From DQ towards DQG, one inequality at a time: FBP, (5e, 5o)

The model geometry is linear, with these bond lengths in Å: B–F 1.28; B–P 1.74. H is the Coulomb Hamiltonian of 5 electrons in the 5 natural orbitals of a ²B₂ CASSCF/cc-pVTZ solution, with 12 inner orbitals (9 a₁, 2 b₁, 1 b₂) kept full. This finite model is defined by its integrals in double precision, and its lower bounds say nothing about the continuum.

Orbitals (C2v labels; main atomic weights; outer means beyond the valence shells):
1 (b₁), 2 (b₂): F 2pπ
3 (b₂): π(B–P); P 3p 77%, B 2p 20%
4 (b₂), 5 (b₁): partly outer F pπ

The determinant Φ with occupations |22100⟩ and unpaired spins up lies at −464.9136 hartree. E is H's lowest doublet eigenvalue, in millihartree (mEh) from there, and −E will be called the correlation energy. Starting from the DQ lower bound, how much does each short violated inequality of type G buy?

Energy bounds are rounded outwards (lower ones down, upper ones up). The gaps and percentages that follow come from the printed numbers.

⟨H⟩ is linear in the one- and two-electron density matrices (the moments), so its minimum under conditions that every state obeys is a lower bound, here certified in interval arithmetic. The minimizing moments are called the optimum. With annihilators a, occupations n = a†a and their total N, ⟨B†B⟩ ≥ 0 for any linear combination B of monomials aa (D), a†a† (Q) or a†a (G). With S_z = S = 1/2, the sum rules are ⟨X(N↑ − 3)⟩ = ⟨X(N↓ − 2)⟩ = ⟨XS₊⟩ = 0 for X = 1 or a†a.

Full CI (39 ²B₂ functions) gives a state Ψ with the leading weights |22100⟩ 0.985, |11111⟩ 0.0068, |20120⟩ 0.0037, |02102⟩ 0.0036, |11201⟩ 0.00031, |20210⟩ 0.00029 and occupations 1.985, 1.985, 1.000, 0.015, 0.015. Ψ proves E ≤ −49.581 and is numerically exact, so a lower bound's gap to that is its own slack. DQ gives E ≥ −167.0, a gap of 237% of the correlation energy, and DQG gives E ≥ −50.045 (0.94%, in 0.2 s). Each step below finds a few monomials that expose a violation in the last optimum, imposes the condition on all their combinations (a small block of its matrix), and minimizes again. Progress is given as a share of the way from DQ to DQG. Moments are uncertified, and those of the DQ optimum include the occupations 1.943, 1.943, 1.003, 0.055, 0.057.

Step 1. The optimum violates G on orbitals 1, 2 [F 2pπ] and 4, 5 [partly outer F pπ]. Take B₁ = a†₅↑a₁↑, B₂ = a†₁↓a₅↓ and B₃ = a†₂↑a₄↑.
rounded mean of | Ψ | DQ
B₁†B₁ = n₁↑(1−n₅↑) = n₁↑ − n₁↑n₅↑ | 0.993 | 0.971
B₂†B₂ = (1−n₁↓)n₅↓ = n₅↓ − n₁↓n₅↓ | 0.007 | 0.029
B₃†B₃ = (1−n₂↑)n₄↑ = n₄↑ − n₂↑n₄↑ | 0.007 | 0.028
B₁†B₂ = a†₁↑a₅↑a†₁↓a₅↓ = a†₁↑a†₁↓a₅↓a₅↑ | −0.060 | −0.169
B₁†B₃ = a†₁↑a₅↑a†₂↑a₄↑ = −a†₁↑a†₂↑a₅↑a₄↑ | −0.036 | −0.164
B₂†B₃ = a†₅↓a₁↓a†₂↑a₄↑ = −a†₂↑a†₅↓a₄↑a₁↓ | 0.005 | 0.000
For B = B₁ + 3B₂ + 3B₃, the last column gives ⟨B†B⟩ = 0.971 + 9×0.029 + 9×0.028 − 6×0.169 − 6×0.164 + 18×0.000 = −0.514, against 0.633 in Ψ. Then E ≥ −151.1, up by 15.9, and 14% of the way.

Step 2. The optimum violates G on orbitals 1, 2 [F 2pπ] and 4, 5 [partly outer F pπ]. Take B₁ = a†₄↓a₂↓, B₂ = a†₂↑a₄↑ and B₃ = a†₁↑a₅↑.
rounded mean of | Ψ | after step 1
B₁†B₁ = n₂↓(1−n₄↓) = n₂↓ − n₂↓n₄↓ | 0.992 | 0.970
B₂†B₂ = (1−n₂↑)n₄↑ = n₄↑ − n₂↑n₄↑ | 0.007 | 0.027
B₃†B₃ = (1−n₁↑)n₅↑ = n₅↑ − n₁↑n₅↑ | 0.007 | 0.025
B₁†B₂ = a†₂↓a₄↓a†₂↑a₄↑ = a†₂↑a†₂↓a₄↓a₄↑ | −0.061 | −0.144
B₁†B₃ = a†₂↓a₄↓a†₁↑a₅↑ = −a†₁↑a†₂↓a₅↑a₄↓ | −0.045 | −0.166
B₂†B₃ = a†₄↑a₂↑a†₁↑a₅↑ = −a†₁↑a†₄↑a₅↑a₂↑ | 0.006 | −0.009
For B = B₁ + 3B₂ + 3B₃, the last column gives ⟨B†B⟩ = 0.970 + 9×0.027 + 9×0.025 − 6×0.144 − 6×0.166 − 18×0.009 = −0.584, against 0.590 in Ψ. Then E ≥ −141.9, up by 9.2, and 21% of the way.

Step 3. The optimum violates G on orbitals 1, 2 [F 2pπ] and 4, 5 [partly outer F pπ]. Take B₁ = a†₅↓a₁↓, B₂ = a†₂↑a₄↑ and B₃ = a†₂↓a₄↓.
rounded mean of | Ψ | after step 2
B₁†B₁ = n₁↓(1−n₅↓) = n₁↓ − n₁↓n₅↓ | 0.993 | 0.972
B₂†B₂ = (1−n₂↑)n₄↑ = n₄↑ − n₂↑n₄↑ | 0.007 | 0.025
B₃†B₃ = (1−n₂↓)n₄↓ = n₄↓ − n₂↓n₄↓ | 0.007 | 0.019
B₁†B₂ = a†₁↓a₅↓a†₂↑a₄↑ = −a†₁↓a†₂↑a₅↓a₄↑ | −0.045 | −0.174
B₁†B₃ = a†₁↓a₅↓a†₂↓a₄↓ = −a†₁↓a†₂↓a₅↓a₄↓ | −0.036 | −0.134
B₂†B₃ = a†₄↑a₂↑a†₂↓a₄↓ = −a†₂↓a†₄↑a₄↓a₂↑ | 0.003 | 0.000
For B = B₁ + 3B₂ + 3B₃, the last column gives ⟨B†B⟩ = 0.972 + 9×0.025 + 9×0.019 − 6×0.174 − 6×0.134 + 18×0.000 = −0.480, against 0.687 in Ψ. Then E ≥ −130.5, up by 11.4, and 31% of the way.

Step 4. The optimum violates G on orbitals 1, 2 [F 2pπ] and 4, 5 [partly outer F pπ]. Take B₁ = a†₅↑a₁↑, B₂ = a†₁↓a₅↓ and B₃ = a†₂↓a₄↓.
rounded mean of | Ψ | after step 3
B₁†B₁ = n₁↑(1−n₅↑) = n₁↑ − n₁↑n₅↑ | 0.993 | 0.976
B₂†B₂ = (1−n₁↓)n₅↓ = n₅↓ − n₁↓n₅↓ | 0.007 | 0.021
B₃†B₃ = (1−n₂↓)n₄↓ = n₄↓ − n₂↓n₄↓ | 0.007 | 0.017
B₁†B₂ = a†₁↑a₅↑a†₁↓a₅↓ = a†₁↑a†₁↓a₅↓a₅↑ | −0.060 | −0.129
B₁†B₃ = a†₁↑a₅↑a†₂↓a₄↓ = −a†₁↑a†₂↓a₅↑a₄↓ | −0.045 | −0.115
B₂†B₃ = a†₅↓a₁↓a†₂↓a₄↓ = −a†₂↓a†₅↓a₄↓a₁↓ | 0.005 | −0.002
For B = B₁ + 3B₂ + 3B₃, the last column gives ⟨B†B⟩ = 0.976 + 9×0.021 + 9×0.017 − 6×0.129 − 6×0.115 − 18×0.002 = −0.182, against 0.579 in Ψ. Then E ≥ −127.4, up by 3.1, and 34% of the way.

Step 5. The optimum violates G on orbitals 1 [F 2pπ], 3 [π(B–P)] and 5 [partly outer F pπ]. Take B₁ = a†₁↑a₃↓ and B₂ = a†₅↑a₃↓.
rounded mean of | Ψ | after step 4
B₁†B₁ = (1−n₁↑)n₃↓ = n₃↓ − n₁↑n₃↓ | 0.000 | 0.007
B₂†B₂ = n₃↓(1−n₅↑) = n₃↓ − n₃↓n₅↑ | 0.000 | 0.004
B₁†B₂ = −n₃↓a†₅↑a₁↑ | 0.000 | 0.018
In the last column the cross term's size exceeds the Cauchy–Schwarz limit √(0.007×0.004) = 0.005. For B = B₁ − B₂, ⟨B†B⟩ = 0.007 + 0.004 − 2×0.018 = −0.025, against 0.000 in Ψ. Then E ≥ −125.8, up by 1.6, and 35% of the way.

Step 6. The optimum violates G on orbitals 1, 2 [F 2pπ] and 4, 5 [partly outer F pπ]. Take B₁ = a†₄↑a₂↑, B₂ = a†₂↓a₄↓ and B₃ = a†₁↑a₅↑.
rounded mean of | Ψ | after step 5
B₁†B₁ = n₂↑(1−n₄↑) = n₂↑ − n₂↑n₄↑ | 0.992 | 0.970
B₂†B₂ = (1−n₂↓)n₄↓ = n₄↓ − n₂↓n₄↓ | 0.007 | 0.020
B₃†B₃ = (1−n₁↑)n₅↑ = n₅↑ − n₁↑n₅↑ | 0.007 | 0.019
B₁†B₂ = a†₂↑a₄↑a†₂↓a₄↓ = a†₂↑a†₂↓a₄↓a₄↑ | −0.061 | −0.129
B₁†B₃ = a†₂↑a₄↑a†₁↑a₅↑ = −a†₁↑a†₂↑a₅↑a₄↑ | −0.036 | −0.123
B₂†B₃ = a†₄↓a₂↓a†₁↑a₅↑ = −a†₁↑a†₄↓a₅↑a₂↓ | 0.004 | −0.008
For B = B₁ + 3B₂ + 3B₃, the last column gives ⟨B†B⟩ = 0.970 + 9×0.020 + 9×0.019 − 6×0.129 − 6×0.123 − 18×0.008 = −0.335, against 0.608 in Ψ. Then E ≥ −121.7, up by 4.1, and 39% of the way.

Step 7. The optimum violates G on orbitals 2 [F 2pπ], 3 [π(B–P)] and 4 [partly outer F pπ]. Take B₁ = a†₄↑a₃↓ and B₂ = a†₂↑a₃↓.
rounded mean of | Ψ | after step 6
B₁†B₁ = n₃↓(1−n₄↑) = n₃↓ − n₃↓n₄↑ | 0.000 | 0.006
B₂†B₂ = (1−n₂↑)n₃↓ = n₃↓ − n₂↑n₃↓ | 0.000 | 0.003
B₁†B₂ = −n₃↓a†₂↑a₄↑ | 0.000 | 0.011
In the last column the cross term's size exceeds the Cauchy–Schwarz limit √(0.006×0.003) = 0.004. For B = B₁ − B₂, ⟨B†B⟩ = 0.006 + 0.003 − 2×0.011 = −0.013, against 0.000 in Ψ. Then E ≥ −120.9, up by 0.8, and 39% of the way.

Step 8. The optimum violates G on orbitals 1, 2 [F 2pπ] and 4, 5 [partly outer F pπ]. Take B₁ = a†₄↑a₂↑, B₂ = a†₁↓a₅↓ and B₃ = a†₁↑a₅↑.
rounded mean of | Ψ | after step 7
B₁†B₁ = n₂↑(1−n₄↑) = n₂↑ − n₂↑n₄↑ | 0.992 | 0.973
B₂†B₂ = (1−n₁↓)n₅↓ = n₅↓ − n₁↓n₅↓ | 0.007 | 0.019
B₃†B₃ = (1−n₁↑)n₅↑ = n₅↑ − n₁↑n₅↑ | 0.007 | 0.017
B₁†B₂ = a†₂↑a₄↑a†₁↓a₅↓ = −a†₁↓a†₂↑a₅↓a₄↑ | −0.045 | −0.119
B₁†B₃ = a†₂↑a₄↑a†₁↑a₅↑ = −a†₁↑a†₂↑a₅↑a₄↑ | −0.036 | −0.104
B₂†B₃ = a†₅↓a₁↓a†₁↑a₅↑ = −a†₁↑a†₅↓a₅↑a₁↓ | 0.003 | −0.002
For B = B₁ + 4B₂ + 4B₃, the last column gives ⟨B†B⟩ = 0.973 + 16×0.019 + 16×0.017 − 8×0.119 − 8×0.104 − 32×0.002 = −0.299, against 0.664 in Ψ. Then E ≥ −119.5, up by 1.4, and 41% of the way.

Step 9. The optimum violates G on orbitals 1 [F 2pπ], 3 [π(B–P)] and 4, 5 [partly outer F pπ]. Take B₁ = a†₅↓a₁↓, B₂ = a†₁↑a₅↑ and B₃ = a†₃↑a₄↑.
rounded mean of | Ψ | after step 8
B₁†B₁ = n₁↓(1−n₅↓) = n₁↓ − n₁↓n₅↓ | 0.993 | 0.972
B₂†B₂ = (1−n₁↑)n₅↑ = n₅↑ − n₁↑n₅↑ | 0.007 | 0.018
B₃†B₃ = (1−n₃↑)n₄↑ = n₄↑ − n₃↑n₄↑ | 0.000 | 0.008
B₁†B₂ = a†₁↓a₅↓a†₁↑a₅↑ = a†₁↑a†₁↓a₅↓a₅↑ | −0.060 | −0.119
B₁†B₃ = a†₁↓a₅↓a†₃↑a₄↑ = −a†₁↓a†₃↑a₅↓a₄↑ | 0.008 | 0.086
B₂†B₃ = a†₅↑a₁↑a†₃↑a₄↑ = −a†₃↑a†₅↑a₄↑a₁↑ | −0.001 | 0.001
For B = B₁ + 4B₂ − 4B₃, the last column gives ⟨B†B⟩ = 0.972 + 16×0.018 + 16×0.008 − 8×0.119 − 8×0.086 − 32×0.001 = −0.284, against 0.593 in Ψ. Then E ≥ −118.3, up by 1.2, and 42% of the way.

Step 10. The optimum violates G on orbitals 1 [F 2pπ], 3 [π(B–P)] and 5 [partly outer F pπ]. Take B₁ = a†₃↑a₅↓ and B₂ = a†₃↑a₁↓.
rounded mean of | Ψ | after step 9
B₁†B₁ = (1−n₃↑)n₅↓ = n₅↓ − n₃↑n₅↓ | 0.000 | 0.003
B₂†B₂ = n₁↓(1−n₃↑) = n₁↓ − n₁↓n₃↑ | 0.000 | −0.002
B₁†B₂ = (1 − n₃↑)a†₅↓a₁↓ | 0.000 | 0.009
The last column's −0.002 for B₂ is already impossible, and the cross term makes it worse. For B = B₁ − B₂, ⟨B†B⟩ = 0.003 − 0.002 − 2×0.009 = −0.017, against 0.000 in Ψ. Then E ≥ −116.9, up by 1.4, and 43% of the way.

Some later steps, taken in the same way:
step | type | the block's lowest eigenvalue | E ≥ | of the way | gap over −E
15 | G | −0.0044 | −112.4 | 47% | 127%
20 | G | −0.0048 | −109.5 | 49% | 121%
30 | G | −0.0012 | −108.1 | 50% | 118%
40 | G | −0.0011 | −107.0 | 51% | 116%

At step 10, withdrawing the block of step 1, 2, 3, 4, 5, 6, 7, 8, 9 or 10 would cost 3.2, 3.2, 9.8, 6.8, 1.6, 3.0, 1.0, 2.6, 1.5 or 1.4 mEh. After step 40, the whole matrix still has an eigenvalue of −0.10 in G.